A particle in a wavy disc with the harmonics 1 and 2

A hard wall follows (1.5ρ cos t, ρ sin t), with ρ = 1 + 0.15 cos t − 0.2 cos 2t. Bound the lowest eigenvalue λ of the continuum −∇² inside.

Bounds, including those on the sums u and v, are rounded outwards (lower ones down, upper ones up). Percentages come from the printed bounds.

The area is 1.546875π, so Faber–Krahn gives λ ≥ 3.738. In polar coordinates, these two sums solve −∇²ψ = k²ψ exactly, for k = 1.88 and 2.01:

u = J₀(1.88r) + 0.29 J₁(1.88r) cos θ + 0.12 J₂(1.88r) cos 2θ + 0.08 J₃(1.88r) cos 3θ
v = J₀(2.01r) + 0.43 J₁(2.01r) cos θ + 0.02 J₂(2.01r) cos 2θ + 0.11 J₃(2.01r) cos 3θ

Along the part of the wall that symmetry doesn't repeat, with each term rounded to three decimals and left out if that gives zero:

t | r, θ | u on the wall | v on the wall
0° | 1.425, 0.0° | −0.133 + 0.130 + 0.056 + 0.020 = 0.073 | −0.211 + 0.167 + 0.010 + 0.031 = −0.003
15° | 1.430, 10.1° | −0.137 + 0.127 + 0.053 + 0.017 = 0.060 | −0.215 + 0.163 + 0.009 + 0.027 = −0.016
30° | 1.434, 21.1° | −0.140 + 0.120 + 0.042 + 0.009 = 0.031 | −0.217 + 0.153 + 0.007 + 0.014 = −0.043
45° | 1.410, 33.7° | −0.120 + 0.110 + 0.021 − 0.004 = 0.007 | −0.199 + 0.143 + 0.004 − 0.006 = −0.058
60° | 1.346, 49.1° | −0.064 + 0.093 − 0.008 − 0.015 = 0.006 | −0.145 + 0.124 − 0.001 − 0.024 = −0.046
75° | 1.262, 68.1° | 0.017 + 0.057 − 0.037 − 0.014 = 0.023 | −0.066 + 0.078 − 0.007 − 0.022 = −0.017
90° | 1.200, 90.0° | 0.079 − 0.049 = 0.030 | −0.004 − 0.009 = −0.013
105° | 1.181, 111.9° | 0.099 − 0.060 − 0.035 + 0.012 = 0.016 | 0.016 − 0.084 − 0.006 + 0.019 = −0.055
120° | 1.174, 130.9° | 0.106 − 0.105 − 0.007 + 0.011 = 0.005 | 0.023 − 0.149 − 0.001 + 0.018 = −0.109
135° | 1.140, 146.3° | 0.143 − 0.136 + 0.018 + 0.002 = 0.027 | 0.061 − 0.194 + 0.003 + 0.004 = −0.126
150° | 1.072, 158.9° | 0.215 − 0.156 + 0.032 − 0.005 = 0.086 | 0.136 − 0.226 + 0.006 − 0.008 = −0.092
165° | 1.004, 169.9° | 0.289 − 0.166 + 0.037 − 0.008 = 0.152 | 0.214 − 0.244 + 0.007 − 0.012 = −0.035
180° | 0.975, 180.0° | 0.321 − 0.169 + 0.038 − 0.008 = 0.182 | 0.247 − 0.249 + 0.007 − 0.013 = −0.008

A fine grid with a bound on the second derivative proves u ≥ 0.0039 and v ≤ −0.0028 on the whole wall. As v(0) = 1, a nodal domain of v lies inside, so λ ≤ 2.01² = 4.0401. If u were negative somewhere inside, that nodal domain would have the level 1.88², and so by Faber–Krahn an area of at least 1.636π. The area 1.546875π is too small. So u is positive, and by Barta λ ≥ 1.88² = 3.5344, which falls short of the first bound. Linear programs for the coefficients, which must leave a margin for the gaps in the grid, give:

highest order | lower | upper | gap/upper | time
0 | 2.81 | 6.09 | 54% | 0.2 s
1 | 3.46 | 4.12 | 16% | 0.3 s
2 | 3.54 | 4.04 | 12% | 0.3 s
4 | 3.67 | 3.86 | 4.9% | 0.4 s
7 | 3.723 | 3.805 | 2.2% | 0.6 s
11 | 3.749 | 3.779 | 0.79% | 0.9 s
17 | 3.758 | 3.770 | 0.32% | 1.6 s

The best lower bound, 3.758, beats Faber–Krahn by 0.54%.